Glauber dynamics of the Ising model with mixed couplings in a field on the rectangular lattice

Every site of the rectangular lattice (each site has 2 horizontal bonds and 2 vertical bonds) has a spin + or −. A configuration's weight has a factor 4/3 per horizontal bond with equal spins, 2/3 per vertical bond with equal spins and 3 per +. At rate 1 each site is redrawn given the rest. Bound the generator's least nonzero decay rate Δ, for all large periodic systems whose sides are multiples of 6 cells.

All bounds and ranges are rounded outwards (lower limits down, upper ones up). The percentage width comes from the printed bounds.

Dobrushin's bound. A one-site difference between two coupled copies heals at rate 1. It spreads to a neighbour no faster than its influence, the total variation by which it changes that neighbour's law. So Δ ≥ 1 − Σ influence. Throughout, outside neighbours are treated as independent, even if shared or adjacent, which only adds cases. A site's law, as one neighbour (the partner) changes, with one row for each value of its odds:
other neighbours | odds +:− without the partner | P(+) if the partner is +, − | influence (decimals rounded up)
horizontal bond:
horizontal +, vertical ++ | 16:9 | 64/91, 4/7 | 12/91
horizontal +, vertical +− | 4:1 | 16/19, 3/4 | 7/76
horizontal +, vertical −− | 9:1 | 12/13, 27/31 | 21/403
horizontal −, vertical ++ | 1:1 | 4/7, 3/7 | 1/7
horizontal −, vertical +− | 9:4 | 3/4, 27/43 | 21/172
horizontal −, vertical −− | 81:16 | 27/31, 243/307 | 756/9517
vertical bond:
horizontal ++, vertical + | 32:9 | 64/91, 16/19 | 240/1729
horizontal ++, vertical − | 8:1 | 16/19, 12/13 | 20/247
horizontal +−, vertical + | 2:1 | 4/7, 3/4 | 5/28
horizontal +−, vertical − | 9:2 | 3/4, 27/31 | 15/124
horizontal −−, vertical + | 9:8 | 3/7, 27/43 | 60/301
horizontal −−, vertical − | 81:32 | 27/43, 243/307 | 0.1637
Here 1 − (2·1/7 + 2·60/301) gives Δ ≥ 95/301.

Pairs. Minus the generator is a sum H of projectors hₓ = 1 − (conditional average over site x), which commute unless adjacent, so H² ≥ H + Σ{h,h′} over bonds. Also {h,h′} ≥ −c(h + h′), with c the two sites' maximal correlation given the rest. The largest distinct values:
bond | their odds without each other | joint weights | c²
horizontal | 1:1, 1:1 | [[4,3], [3,4]] | 7²/(7·7·7·7) = 1/49
vertical | 9:8, 9:8 | [[81,108], [108,64]] | 6480²/(189·172·189·172) = 3600/90601
So the largest c on each bond equals the largest influence, and this gains nothing on Dobrushin.

The coefficient of h may depend on the other sites, which h leaves alone. An exact check shows {h,h′} + ah + a′h′ ≥ 0 with these a, listed by the site's odds without its partner, for partner +, −:
vertical bond: 32:9 → 0.12, 0.23; 81:32 → 0.14, 0.26; 8:1 → 0.08, 0.16; 9:2 → 0.11, 0.22; 9:8 → 0.17, 0.25; 2:1 → 0.15, 0.27
horizontal bond: 16:9 → 0.16, 0.1; 81:16 → 0.13, 0.03; 4:1 → 0.13, 0.05; 9:1 → 0.12, −0.01; 9:4 → 0.15, 0.09; 1:1 → 0.18, 0.12
Over its bonds, a site's a add up, for example, to 2·0.12 + 2·0.16 = 0.56 amid horizontal ++, vertical ++; 0.23 + 0.08 + 2·0.13 = 0.57 amid horizontal ++, vertical +−; 2·0.15 + 0.1 + 0.18 = 0.58 amid horizontal +−, vertical ++; 0.11 + 0.27 + 0.05 + 0.15 = 0.58 amid horizontal +−, vertical +−; 2·0.22 + 0.13 − 0.01 = 0.56 amid horizontal +−, vertical −−; 2·0.17 + 2·0.12 = 0.58 amid horizontal −−, vertical ++; 0.14 + 0.25 + 2·0.09 = 0.57 amid horizontal −−, vertical +−. The largest possible sum is 0.58, so Δ ≥ 0.42.

Clusters. A semidefinite program shares the products in H² among the bonds and the connected sets of k sites, so that each set's Σb{h,h′} + Σah is ≥ 0 for every boundary. Then Δ ≥ 1 − Σa, summed over the sets that contain a site.
k | shapes | boundary cases | Δ ≥ (each a constant) | Δ ≥ (each a depends on the neighbours) | unknowns in the latter | seconds
2 | 2 | 42 | 0.315 | 0.447 | 24 | 0.02
3 | 3 | 312 | 0.342 | 0.458 | 113 | 0.4
4 | 9 | 2428 | 0.379 | 0.467 | 359 | 26
Without the positive products of non-neighbours, k = 4 gives 0.462.

Upper bound. Δ ≤ ⟨H²⟩/⟨H⟩ for any test function. Take Σεₓuₓ, with u = 1, −1 on +, − and ε changing sign across vertical bonds only. With dₓ = hₓuₓ, the ratio is 1 + 2Σ_bonds Re(ε*ε′)⟨dd′⟩/Σ_sites |ε|²⟨d²⟩. Each average lies between its extremes over all boundary conditions of a surrounding patch:
patch | ⟨d²⟩ | ⟨dd′⟩ horizontal | ⟨dd′⟩ vertical | Δ ≤
8 sites (0.01 s) | 0.653 to 0.87 | −0.112 to −0.062 | 0.08 to 0.131 | 0.674
10 sites (0.01 s) | 0.689 to 0.855 | −0.11 to −0.069 | 0.088 to 0.129 | 0.633
14 sites (0.02 s) | 0.708 to 0.811 | −0.104 to −0.078 | 0.097 to 0.124 | 0.569
20 sites (0.4 s) | 0.731 to 0.786 | −0.0943 to −0.0808 | 0.101 to 0.115 | 0.538
Per cell, the last is 1 + (−2·0.0808 − 2·0.101)/(0.786). So 0.467 ≤ Δ ≤ 0.538, a width of 13% of the upper bound.